Freezing one spin at a time: a lower bound for a 10-site piece of the triangular lattice in the Hubbard model

The sites, with one orbital each, lie on a triangular grid:

     1
   2   3   4
 5       6   7   8
   9          10

The 13 nearest-neighbour bonds are 1–2–3–4, 6–7–8, 1–3, 2–5, 3–6, 4–6, 4–7, 5–9, 7–10 and 8–10. The Hamiltonian is H = −t Σ hᵢⱼ + U Σ nᵢ↑nᵢ↓, where hᵢⱼ = Σσ (c†ᵢσ cⱼσ + h.c.) hops along a bond. Here t = −1 and U = 3, so energies are in units of |t|.

We bound E₀, the lowest energy of this finite lattice model with eight electrons, from below using only 10×10 matrices.

Bounds are rounded outwards (lower ones down, upper ones up), unless marked “about”. Gaps and percentages come from the printed numbers.

The one-electron levels are −2.038, −1.611, −1 (three times), −0.569, 0.768, 1.305, 2.122 and 3.022, so eight free electrons leave an open shell, with four in the three orbitals at −1. Minimizing the one-body part and the interaction separately gives about −11.30. From above, the best determinant found, with Sᶻ = 1, gives −7.765 and a Lanczos vector of spin 1 over 44,100 determinants gives E₀ ≤ −8.293, a correlation energy of 0.528.

Every multiplet has a state with four electrons of each spin. Write H = H↑ + H↓, where H↑ has the up spins' one-body terms and half of the interaction. The down electrons don't move in H↑ (a Falicov–Kimball model), so its minimum is found by freezing them on four sites, raising those by 1.5, and filling the lowest four levels. H↓ has the same minimum. There are 210 patterns, in 113 symmetry classes, and all were bounded in interval arithmetic in <0.01 s. These are the lowest eight and the highest two. A bond is cut if just one of its ends holds a frozen electron.

frozen on | equivalent patterns | bonds cut | moving electrons there | energy ≥
{5, 8, 9, 10} | 1 | 3 | 0.22 | −5.0324
{4, 5, 6, 9} | 1 | 5 | 0.26 | −4.9657
{1, 8, 9, 10} | 1 | 5 | 0.32 | −4.8790
{1, 4, 6, 9} | 1 | 7 | 0.38 | −4.8038
{1, 2, 5, 9} | 1 | 2 | 0.15 | −4.7923
{2, 8, 9, 10} | 1 | 6 | 0.42 | −4.7916
{1, 3, 5, 9} | 1 | 5 | 0.35 | −4.7817
{1, 5, 8, 9} | 2 | 5 | 0.40 | −4.7370
{2, 3, 4, 7} | 2 | 8 | 0.65 | −3.9701
{3, 4, 5, 7} | 2 | 9 | 0.68 | −3.9300

With {5, 8, 9, 10} frozen, the filled levels are −1.954, −1.239, −1 and −0.840, and the next is 0.500. Before rounding, the filled levels add up to the table's first energy, so E₀ ≥ 2×(−5.0324) = −10.0648. That closes 41% of the distance from −11.30 to the upper bound and leaves 336% of the correlation energy.

Nothing yet makes the frozen and the moving electrons share one density, as the two spins do at Sᶻ = 0 in any multiplet. Adding Σ wᵢ(nᵢ↑ − nᵢ↓) to H↑ and subtracting it from H↓ leaves H unchanged, and keeps the halves mirror images. A moving electron now pays wᵢ and a frozen one −wᵢ. The table gives mean densities per spin and site for the pattern above, each rounded on its own, and tuned values of w, with w₁ = 0.

equivalent sites | frozen | moving | trial state | w
1 | 0 | 0.56 | 0.38 | 0
2 | 0 | 0.61 | 0.42 | 0.07
3 | 0 | 0.62 | 0.43 | 0.14
4, 6 | 0 | 0.65 | 0.40 | 0.04
5 | 1 | 0.10 | 0.42 | 0.04
7 | 0 | 0.69 | 0.42 | 0.14
8, 10 | 1 | 0.05 | 0.35 | 0.02
9 | 1 | 0.01 | 0.42 | −0.21

lowest patterns now | bonds cut | filled levels' sum ≥ | Σw over the pattern | energy ≥
{3, 7, 8, 10} | 6 | −4.3222 | 0.32 | −4.6422
{1, 2, 3, 7} | 7 | −4.2916 | 0.35 | −4.6416
{5, 7, 8, 10} | 4 | −4.4193 | 0.22 | −4.6393
{1, 2, 8, 10} | 5 | −4.5275 | 0.11 | −4.6375
{2, 3, 8, 10} | 7 | −4.3805 | 0.25 | −4.6305
{1, 2, 4, 6} | 7 | −4.4784 | 0.15 | −4.6284

So E₀ ≥ 2×(−4.6422) = −9.2844, and the gap shrinks by 44%, to 188% of the correlation energy. For other U and electron numbers N the same steps give:

U | N | a lowest pattern at w = 0 | bonds cut | E₀ ≥ | with tuned w | E₀ ≤ (determinant)
−4 | 8 | {2, 3, 4, 7} | 8 | −22.312 | −22.123 | −20.617
0.5 | 8 | {5, 8, 9, 10} | 3 | −10.979 | −10.774 | −10.553
2 | 8 | {5, 8, 9, 10} | 3 | −10.331 | −9.734 | −8.670
4 | 8 | {5, 8, 9, 10} | 3 | −9.874 | −8.923 | −7.072
8 | 8 | {5, 8, 9, 10} | 3 | −9.451 | −8.215 | −5.666
16 | 8 | {5, 8, 9, 10} | 3 | −9.135 | −7.827 | −5.253
3 | 2 | {9} | 1 | −4.062 | −3.818 | −3.666
3 | 4 | {8, 10} | 2 | −7.155 | −6.522 | −5.996
3 | 6 | {8, 9, 10} | 3 | −8.949 | −8.361 | −7.603
3 | 10 | {1, 4, 5, 8, 9} | 8 | −8.318 | −7.982 | −6.137
3 | 12 | {1, 3, 4, 5, 7, 8} | 9 | −5.059 | −4.938 | −3.707
3 | 14 | {2, 3, 4, 6, 7, 8, 10} | 3 | 0.355 | 0.842 | 1.780